The one-dimensional soft-Coulomb model of [He–H–H–He]³⁺

Three electrons on a continuous line repel by w(r) = 1/√(r² + 1), in atomic units. Fixed nuclei of charges 2, 1, 1 and 2 at x = −3, −1, 1 and 3 attract each with v(x) = −2/√((x + 3)² + 1) − 1/√((x + 1)² + 1) − 1/√((x − 1)² + 1) − 2/√((x − 3)² + 1). E is the lowest doublet, and E′ the lowest quartet. Nuclear repulsion is not included.

Bounds, including those on v, orbital energies and Onsager's cost, are rounded outwards (lower ones down, upper ones up). Gaps and the percentage recovered come from the printed numbers.

Cutting the line at ±9 with Neumann conditions can only lower E, and v ≥ −0.719 outside. With one, two or three electrons out there, their repulsion dropped and the rest bounded as below, the energy is at least −5.164 − 0.719 = −5.883, −2.764 − 2 × 0.719 = −4.202 or −3 × 0.719 = −2.157. So a lower bound for |x| < 9 holds on the whole line, up to −5.883.

At the nuclei, v(1) = −2/√17 − 1/√5 − 1 − 2/√5 = −2.827 and v(3) = −2/√37 − 1/√17 − 1/√5 − 2 = −3.019. Inside the cuts, orbitals 1 to 5 have energies of at least −2.764, −2.646, −2.319, −1.939, −1.529. Dropping w gives E ≥ −2 × 2.764 − 2.646 = −8.174.

Onsager: w is positive definite, so the three electrons with countercharges 0.8, 0.6, 0.6 and 0.8 at −3, −1, 1 and 3 have energy ≥ 0, self-terms included. In place of their repulsion, v becomes −1.2/√((x + 3)² + 1) − 0.4/√((x + 1)² + 1) − 0.4/√((x − 1)² + 1) − 1.2/√((x − 3)² + 1), at a cost of ½(3 + 0.8² + 0.6² + 0.6² + 0.8²)w(0) + 1.32w(2) + 0.96w(4) + 0.64w(6) ≤ 3.429. The new levels inside the cuts give E ≥ −2 × 1.419 − 1.340 − 3.429 = −7.607, recovering 49% of w's effect (about 1.16).

A preliminary trial state gives E ≤ −7. Bazley's inequality w ≥ P[P(w + c)⁻¹P]⁻¹P − c holds for any projection P and shift c > 0. If P keeps the orbital products with energy under the cutoff −7 + 3c, all others stay at or above −7, and a finite matrix gives the bound. Projected singly, the pairs in the orbitals (1,1,2), even or odd under exchange, would trade means for harmonic means:
pair | number | ⟨w⟩ | 1/⟨1/(w + 0.2)⟩ − 0.2
(1,1) even | 1 | 0.520 | 0.430
(1,2) odd | 1.5 | 0.472 − 0.193 ≈ 0.279 | 0.258
(1,2) even | 0.5 | 0.472 + 0.193 ≈ 0.665 | 0.594
First order is about −8.174 + 0.520 + 1.5 × 0.279 + 0.5 × 0.665 ≈ −6.903. The cutoff −6.4 keeps 32 doublets and gives −7.015. The best trial state's main configurations in the first eight orbitals have these uncertified weights.
orbitals | energy | in that matrix's lowest state | in the best trial state
(1,1,2) | −2 × 2.764 − 2.646 = −8.174 | 0.8651 | 0.8590
(1,2,3) | −2.764 − 2.646 − 2.319 = −7.729 | 0.0849 | 0.0855
(1,1,4) | −2 × 2.764 − 1.939 = −7.467 | 0.0236 | 0.0244
(2,3,3) | −2.646 − 2 × 2.319 = −7.284 | 0.0139 | 0.0153
(1,2,5) | −2.764 − 2.646 − 1.529 = −6.939 | 0.0049 | 0.0058
(1,3,4) | −2.764 − 2.319 − 1.939 = −7.022 | 0.0043 | 0.0048
(3,3,4) | −2 × 2.319 − 1.939 = −6.577 | 0.0011 | 0.0013
all others | – | 0.0022 | 0.0039

Rayleigh–Ritz with walls at ±9 gives upper bounds, and gaps are relative to w's effect, 1.16.
c | cutoff | Neumann states | lower | upper | gap | time
0.2 | −6.4 | 32 | −7.0143 | −7.0078 | 0.56% | 40 ms
0.5 | −5.5 | 93 | −7.0114 | −7.0096 | 0.16% | 40 ms
1 | −4 | 287 | −7.01045 | −7.01000 | 0.039% | 80 ms
2 | −1 | 1079 | −7.010179 | −7.010121 | 0.0050% | 0.60 s
With fewer states, Neumann cuts at ±4 give −7.262 inside but only −7.535 outside, and walls there give −6.742. Neumann cuts at ±6 give −7.013 inside and −6.356 outside, and walls there give −7.008. Altogether −7.010179 ≤ E ≤ −7.010121.

The same method encloses the other state.
state | bound without w (inside the cuts) | main orbitals and weight | lower | upper | minus E
lowest quartet | −7.729 | (1,2,3), 95% | −6.779301 | −6.779285 | [0.230820, 0.230894]

Moving the four nuclei gives:
spacings | nuclear repulsion | that plus E | E′ − E
1, 1, 1 | 5w(1) + 4w(2) + 4w(3) = 6.5893 | [−2.42737, −2.42716] | [0.91105, 0.91156]
1.5, 1.5, 1.5 | 5w(1.5) + 4w(3) + 4w(4.5) = 4.9061 | [−2.95201, −2.95175] | [0.46257, 0.46299]
2, 2, 2 | 5w(2) + 4w(4) + 4w(6) = 3.8638064 | [−3.146373, −3.146314] | [0.230820, 0.230894]
2.5, 2.5, 2.5 | 5w(2.5) + 4w(5) + 4w(7.5) = 3.1701 | [−3.22397, −3.22368] | [0.11709, 0.11743]
3.5, 3.5, 3.5 | 5w(3.5) + 4w(7) + 4w(10.5) = 2.3185 | [−3.28441, −3.28404] | [0.03450, 0.03494]
The total falls at each step outwards.